C–H stretches of N-iodomethylamine with 2 quanta

In N-iodomethylamine (SMILES CNI), take 3 C–H bonds that share their C atom, namely those of the CH₃ group, and no other motion. With Δrᵢ a bond's extension and Morse parameters a = (1.93, 1.95, 1.98) Å⁻¹, let xᵢ = aᵢΔrᵢ ∈ ℝ, pᵢ = −i∂/∂xᵢ and yᵢ = 1 − exp(−xᵢ). Masses, angles and B3LYP/def2-SVP force constants, rounded, give in cm⁻¹

H = 67.5p₁² + 68.9p₂² + 71.1p₃² − 3.19p₁p₂ − 3.37(p₁p₃ + p₂p₃) + 36000y₁² + 34100y₂² + 32200y₃² + 300y₁y₂ + 500y₁y₃ + 490y₂y₃.

With eigenvalues E₀ ≤ E₁ ≤ … counted by multiplicity, enclose the cluster E₄ to E₉, in which the bonds share 2 quanta. All claims are about this model, not about experiment.

Bounds, including derived ones and the highest Ritz value, are rounded outwards (lower ones down, upper ones up), and the fraction paid for each cross term is rounded up. Percentages come from the printed numbers.

Uncoupled, the Morse levels are 3117.691(v + ½) − 67.5(v + ½)² for bond 1, 3065.609(v + ½) − 68.9(v + ½)² for bond 2 and 3026.166(v + ½) − 71.1(v + ½)² for bond 3. In products of those states the cluster's diagonal energies are 10385.5 for |200⟩; 10466.2 for |110⟩; 10423.0 for |101⟩; 10273.0 for |020⟩; 10368.2 for |011⟩; 10181.3 for |002⟩. Moving one quantum gives elements such as ⟨200|H|110⟩ = −37.7, ⟨200|H|101⟩ = −33.2, ⟨110|H|101⟩ = −23.7, ⟨110|H|020⟩ = −37.6 and ⟨110|H|011⟩ = −24.3; for harmonic bonds 1 and 2 with a single quantum it would be −1.595·22.67 + 150/22.67 = −29.5, where 22.67 is the geometric mean of √(36000/67.5) and √(34100/68.9). The eigenvalues of this block are the usual local-mode estimate, and are not bounds.

To count levels, pay for each cross term out of its two squares (2|ab| ≤ a² + b²). That leaves (0.951, 0.951, 0.95) of the pᵢ² terms and (0.987, 0.987, 0.984) of the yᵢ² terms, so H is at least a sum of Morse oscillators with levels 3020.522(v + ½) − 64.1925(v + ½)² for bond 1, 2970.063(v + ½) − 65.5239(v + ½)² for bond 2 and 2925.850(v + ½) − 67.545(v + ½)² for bond 3. It gives E₄ ≥ 9855.3, which is 311 too low. But it has just 10 states with at most 2 quanta, and the lowest of the others, |003⟩, proves E₁₀ ≥ 12375.9.

That is 1885 above the highest Ritz value in those 10 products, 10490.59, so Temple's inequality, with that Ritz vector's variance, gives E₉ ≥ 10484.63. For the other levels it would divide by spacings inside the cluster. Lehmann's method needs only the outer gap: if (H − λ)(H − 12375.9) is negative on a j-dimensional space, then E_(10−j) > λ. The table gives the distance between Lehmann's and Ritz's bounds before rounding, for three levels and for the widest in the cluster, which is also given relative to the cluster's spread of 322.

quanta in the basis | functions | E₀ | E₄ | E₉ | widest | widest/spread | time
≤ 2 | 10 | 0.073 | 7.6 | 5.9 | 9.3 | 2.9% | 60 ms
≤ 4 | 35 | 0.00068 | 1.1 | 0.74 | 1.2 | 0.37% | 80 ms
≤ 6 | 84 | 1.3×10⁻⁵ | 0.019 | 0.013 | 0.019 | 0.0059% | 200 ms
≤ 8 | 165 | 6.9×10⁻⁷ | 0.00067 | 0.00037 | 0.00067 | 0.00021% | 500 ms

The best enclosures are 4552.47337 ≤ E₀ ≤ 4552.47338 and the following. The last column is the Ritz state's weight on products with all quanta in one bond, uncertified.

level | enclosure | block's eigenvalue | which is | weight
E₄ | [10166.3613, 10166.3621] | 10169.22 | too high | 0.93
E₅ | [10251.6723, 10251.6730] | 10254.51 | too high | 0.87
E₆ | [10346.2430, 10346.2436] | 10349.18 | too high | 0.61
E₇ | [10380.2845, 10380.2850] | 10382.41 | too high | 0.29
E₈ | [10449.5501, 10449.5506] | 10451.37 | too high | 0.19
E₉ | [10488.6299, 10488.6304] | 10490.47 | too high | 0.10

The same calculation encloses the lower clusters. The lowest 3 levels of a cluster span [132.64, 132.65] with 1 quantum and [179.88, 179.89] with 2. So for these C–H bonds the span provably grows from 1 to 2 quanta.

Gaps and ratios use the printed bounds unless stated. Intermediate decimals and uncertified values are each rounded from full precision.